Slowest relaxation of a stirred mixture of 4 species

N particles react by
A + C ⇌ A + D, k = 9 forward, 3 back
A + C ⇌ 2B, k = 1 forward, 1 back
B + C ⇌ B + D, k = 3 forward, 1 back
2C ⇌ 2D, k = 27 forward, 3 back
at rates k·nn′/N, or k·n(n − 1)/N for like reactants. Bound the master equation's least nonzero decay rate Δ, over all compositions, as N → ∞.

All bounds are rounded outwards (lower ones down, upper ones up). The percentage width comes from the printed bounds.

Write dp/dt = −Hp/N. Detailed balance holds at A:B:C:D = 1:1:1:3, so H is similar to a sum of positive terms hᵢⱼ, one for each pair of particles. It conserves n(B) + 2n(C) + 2n(D). Two particles: H = [[10,−3,−2], [−9,3,0], [−1,0,2]] on AC,AD,BB; H = [[3,−1], [−3,1]] on BC,BD; H = [[54,−6], [−54,6]] on CC,DD; and H = 0 on any other pair. So a pair term has norm 60.

Upper bounds. The fractions obey a′ = −ac + b², b′ = 2ac − 2b², c′ = −10ac + 3ad + b² − 3bc + bd − 54c² + 6d², d′ = 9ac − 3ad + 3bc − bd + 54c² − 6d². Near an equilibrium, linear observables are eigenfunctions up to an error of order 1/√N, so each nonzero eigenvalue x of the linearized dynamics is at least Δ. Among the species present, its matrix is minus the Jacobian. For absent species it is instead minus the rate matrix of one such particle in that background, which counts as lost when a reaction leaves two of them. A search for equilibria with low x gave these examples. By composition A:B:C:D,
1:0:0:0 has [[0,0,0,0], [0,0,0,0], [0,0,10,−3], [0,0,−9,3]], x²(x² − 13x + 3) = 0, so Δ ≤ (13 − √157)/2 ≤ 0.2351.
0:0:1:3 has [[1,0,0,0], [0,0,0,0], [0,0,108,−36], [0,0,−108,36]]/4, x²(4x − 1)(x − 36) = 0, so Δ ≤ 1/4.
1:6:36:108 has [[36,−12,1,0], [−72,24,−2,0], [36,−12,3916,−1305], [0,0,−3915,1305]]/151, x²(22801x² − 797431x + 314505) = 0, so Δ ≤ 0.3990.
1:1:1:3 has [[1,−2,1,0], [−2,4,−2,0], [1,−2,121,−40], [0,0,−120,40]]/6, x²(3x² − 83x + 70) = 0, so Δ ≤ (83 − √6049)/6 ≤ 0.8708.
1:2:4:12 has [[4,−4,1,0], [−8,8,−2,0], [4,−4,448,−149], [0,0,−447,149]]/19, x²(361x² − 11571x + 7301) = 0, so Δ ≤ 0.6440.

Lower bounds. H² sums products of pair terms that coincide (≥ 0), share one particle (T) or are disjoint (R ≥ 0). If T + tR ≥ κH for n particles and some fixed t, averaging over the n-subsets of N particles gives T + tR(n − 3)/(N − 3) ≥ κH(N − 2)/(n − 2). For large N the left side is at most H², so Δ ≥ κ/(n − 2). For n = 3, κ is the least generalized eigenvalue away from the zero mode. On the classes of connected states on which H acts:
AAC,AAD,ABB: H = [[20,−6,−2], [−18,6,0], [−2,0,2]], T = [[254,−78,−20], [−234,72,18], [−20,6,2]], κ² − 13κ + 3 = 0, κ = (13 − √157)/2
ABC,ABD,BBB: H = [[13,−4,−6], [−12,4,0], [−1,0,6]], T = [[82,−25,−42], [−75,24,18], [−7,1,24]], 4κ² − 40κ + 93 = 0, κ = (10 − √7)/2
ACC,ACD,ADD,BBC,BBD: H = [[74,−3,−6,−2,0], [−18,13,−6,0,−2], [−54,−9,12,0,0], [−2,0,0,8,−2], [0,−1,0,−6,4]], T = [[2360,−168,−138,−140,10], [−1008,114,36,30,−10], [−1242,54,90,108,0], [−140,5,12,50,−16], [30,−5,0,−48,16]], 77κ⁴ − 3211κ³ + 21351κ² − 12952κ − 85083 = 0, κ = −1.563
BCC,BCD,BDD: H = [[60,−1,−6], [−6,4,−2], [−54,−3,8]], T = [[666,−42,−46], [−252,12,20], [−414,30,26]], 13κ² − 160κ − 144 = 0, κ = (80 − 4√517)/13
CCC,CDD: H = [[162,−6], [−162,6]], T = [[17496,−648], [−17496,648]], κ = 108
CCD,DDD: H = [[54,−18], [−54,18]], T = [[648,−216], [−648,216]], κ = 12
That proves nothing.
For n = 4, t = 1, κ is the least generalized eigenvalue away from the zero mode. On the worst classes of connected states on which H acts:
AAAC,AAAD,AABB: H = [[30,−9,−2], [−27,9,0], [−3,0,2]], T + R = [[762,−234,−40], [−702,216,36], [−60,18,4]], κ² − 26κ + 12 = 0, κ = 13 − √157
AACC,AACD,AADD,ABBC,ABBD,BBBB: H = [[94,−6,−6,−2,0,0], [−36,26,−12,0,−2,0], [−54,−18,18,0,0,0], [−4,0,0,18,−5,−12], [0,−2,0,−15,7,0], [0,0,0,−1,0,12]], T + R = [[5628,−534,−240,−200,22,24], [−3204,782,−156,84,−42,0], [−2160,−234,360,108,18,0], [−400,28,24,260,−78,−216], [132,−42,12,−234,78,72], [4,0,0,−18,2,120]], κ = −0.5791
ABCC,ABCD,ABDD,BBBC,BBBD: H = [[80,−4,−6,−6,0], [−24,17,−8,0,−6], [−54,−12,14,0,0], [−2,0,0,15,−3], [0,−1,0,−9,9]], T + R = [[3310,−273,−172,−498,42], [−1638,306,−18,144,−84], [−1548,−27,176,324,18], [−166,8,12,210,−60], [42,−14,2,−180,84]], 391κ⁴ − 27675κ³ + 543555κ² − 3706215κ + 6375104 = 0, κ = 2.561
ACCC,ACCD,ACDD,ADDD,BBCC,BBCD,BBDD: H = [[192,−3,−6,0,−2,0,0], [−27,77,−6,−18,0,−2,0], [−162,−18,22,−9,0,0,−2], [0,−54,−9,27,0,0,0], [−3,0,0,0,68,−2,−6], [0,−2,0,0,−12,10,−4], [0,0,−1,0,−54,−6,12]], T + R = [[27816,−660,−906,108,−496,10,24], [−5940,3560,−192,−738,60,−150,20], [−24462,−576,1086,0,432,30,−44], [2916,−2214,0,594,0,108,0], [−744,10,24,0,1684,−112,−112], [90,−150,10,36,−672,114,0], [324,30,−22,0,−1008,0,112]], κ = −0.9334
BCCC,BCCD,BCDD,BDDD: H = [[171,−1,−6,0], [−9,61,−2,−18], [−162,−6,11,−3], [0,−54,−3,21]], T + R = [[20466,−192,−730,36], [−1728,1446,−28,−390], [−19710,−84,734,24], [972,−1170,24,330]], 325κ³ − 47628κ² + 1063136κ − 2548224 = 0, κ = 2.723
That proves nothing.

Lower bounds on Δ as n grows. Knabe's version uses only the n-particle gap ε and the pair term's norm, and the other columns are κ/(n − 2):
n | largest matrix | gap ε of H ≥ | Knabe (ε − 60)/(n − 2) | t = 0 | t = 1 | t = 100 | seconds
3 | 5 | 2.338 | none | fails (≈ −1.6) | fails (≈ −1.6) | fails (≈ −1.6) | 0.02
4 | 7 | 2.576 | none | fails (≈ −0.56) | fails (≈ −0.47) | fails (≈ −0.21) | 0.03
5 | 9 | 2.813 | none | fails (≈ −0.31) | fails (≈ −0.14) | fails (≈ −0.0062) | 0.03
7 | 15 | 3.284 | none | fails (≈ −0.087) | 0.0579 | 0.122 | 0.1
10 | 26 | 3.99 | none | 0.0403 | 0.141 | 0.182 | 0.2
15 | 51 | 5.166 | none | 0.122 | 0.187 | 0.213 | 0.5
25 | 126 | 7.517 | none | 0.177 | 0.215 | 0.2322 | 2

So 0.2322 ≤ Δ ≤ 0.2351, a width of 1.2% of the upper bound. A worst state (uncertified) at n = 25, t = 100 has mean composition 3:2:24:71%, against 100:0:0:0% for the best equilibrium above.